Certified correlations of a spin-½ Heisenberg strip with five sites, two pentagons and one hexagon per cell

Each cell n ∈ ℤ has spins aₙ, bₙ, cₙ, dₙ and fₙ of length ½ (ħ = 1), and

H = Σₙ [aₙ·bₙ + aₙ·cₙ + cₙ·aₙ₊₁ + aₙ·dₙ + fₙ·aₙ₊₁ + bₙ·fₙ + dₙ·bₙ₊₁].

Bound the mean of O = dₙ·aₙ₊₁, averaged over n, in every ground state, and then other correlations.

Bounds are rounded outwards (lower ones down, upper ones up). Widths come from the printed bounds.

The spectrum of O runs from −0.75 to 0.25. A matrix-product state of bond dimension χ = 48 has energy at most U = −2.2816 per cell. A ground state of H is a trial state for H + tΣₙO, so if that operator's energy is at least L(t), then t⟨O⟩ ≥ L(t) − U.

For t = 1, that operator is the sum of the translates of

K = a₂·b₂ + a₂·c₂ + c₁·a₂ + a₂·d₂ + f₁·a₂ + b₂·f₂ + d₁·b₂ + d₁·a₂.

The lowest sectors of K begin at −1.952 for total spin 0, −2.448 for 1 and −2.633 for 2. So ⟨O⟩ ≥ (−2.633 + 2.2816)/1 ≥ −0.352.

Averaged over translations, any state's density matrix on the consecutive sites d₁, f₁, a₂, b₂, c₂, d₂, f₂, a₃, b₃, c₃, d₃ (written d₁…d₃) has equal marginals on its first and last six spins. Minimizing the energy over all such matrices, at round values of t picked with hindsight from the optimization below, gives:

t | L(t) | ⟨O⟩
−2 | −2.673 | ≤ 0.196
−1 | −2.473 | ≤ 0.192
−0.5 | −2.396 | ≤ 0.229
0.5 | −2.383 | ≥ −0.203
1 | −2.475 | ≥ −0.194
2 | −2.838 | ≥ −0.279

With t optimized for each side, and shown rounded, the interval closes as follows. Each row rests on separate certificates, which are not printed. At infinite t, H drops out, which leaves a bound on O alone, such as an end of its spectrum. Widths are fractions of the operator's spectral range.

best cluster tried of each length, by L(0) | L(0) | best t (lower, upper) | ⟨O⟩ | width | time
a₁…b₂ | −2.743 | 1.92, −∞ | −0.568 to 0.25 | 82% | 0.1 s
c₁…f₂ | −2.410 | 1.01, −5.0 | −0.238 to 0.245 | 48% | 0.1 s
c₁…a₃ | −2.406 | 0.988, −2.5 | −0.232 to 0.227 | 46% | 0.3 s
a₁…f₂ | −2.401 | 0.94, −2.0 | −0.224 to 0.209 | 43% | 0.7 s
d₁…d₃ | −2.359 | 0.75, −1.2 | −0.186 to 0.190 | 38% | 2 s

Without any U, d₁…d₃ allows −0.75 to 0.25; with U = −1.454 (χ = 1), −0.638 to 0.25; with U = −1.823 (χ = 2), −0.505 to 0.25; with U = −2.149 (χ = 4), −0.317 to 0.245; with U = −2.259 (χ = 8), −0.214 to 0.206.

The same method bounds other means. The last two columns, from the density matrix that gives L(0) and from the trial state, are uncertified.

operator | spectral range | proved on d₁…d₃ | width | at L(0) | trial state
aₙ·bₙ | 1 | −0.306 to 0.108 | 41% | −0.084 | −0.068
aₙ·cₙ | 1 | −0.562 to −0.023 | 54% | −0.311 | −0.334
aₙ·dₙ | 1 | −0.548 to −0.129 | 42% | −0.360 | −0.306
bₙ·fₙ | 1 | −0.642 to −0.208 | 43% | −0.435 | −0.467
bₙ·cₙ | 1 | −0.250 to 0.135 | 39% | −0.046 | −0.049
cₙ·dₙ | 1 | −0.162 to 0.243 | 41% | 0.117 | 0.122
dₙ·fₙ | 1 | −0.353 to 0.156 | 51% | −0.052 | −0.005
bₙ·dₙ | 1 | −0.164 to 0.224 | 39% | 0.073 | 0.038
dₙ·aₙ₊₁ | 1 | −0.186 to 0.190 | 38% | 0.020 | −0.006

The signs of ⟨aₙ·bₙ⟩, ⟨bₙ·cₙ⟩, ⟨cₙ·dₙ⟩, ⟨dₙ·fₙ⟩, ⟨bₙ·dₙ⟩ and ⟨dₙ·aₙ₊₁⟩ stay open.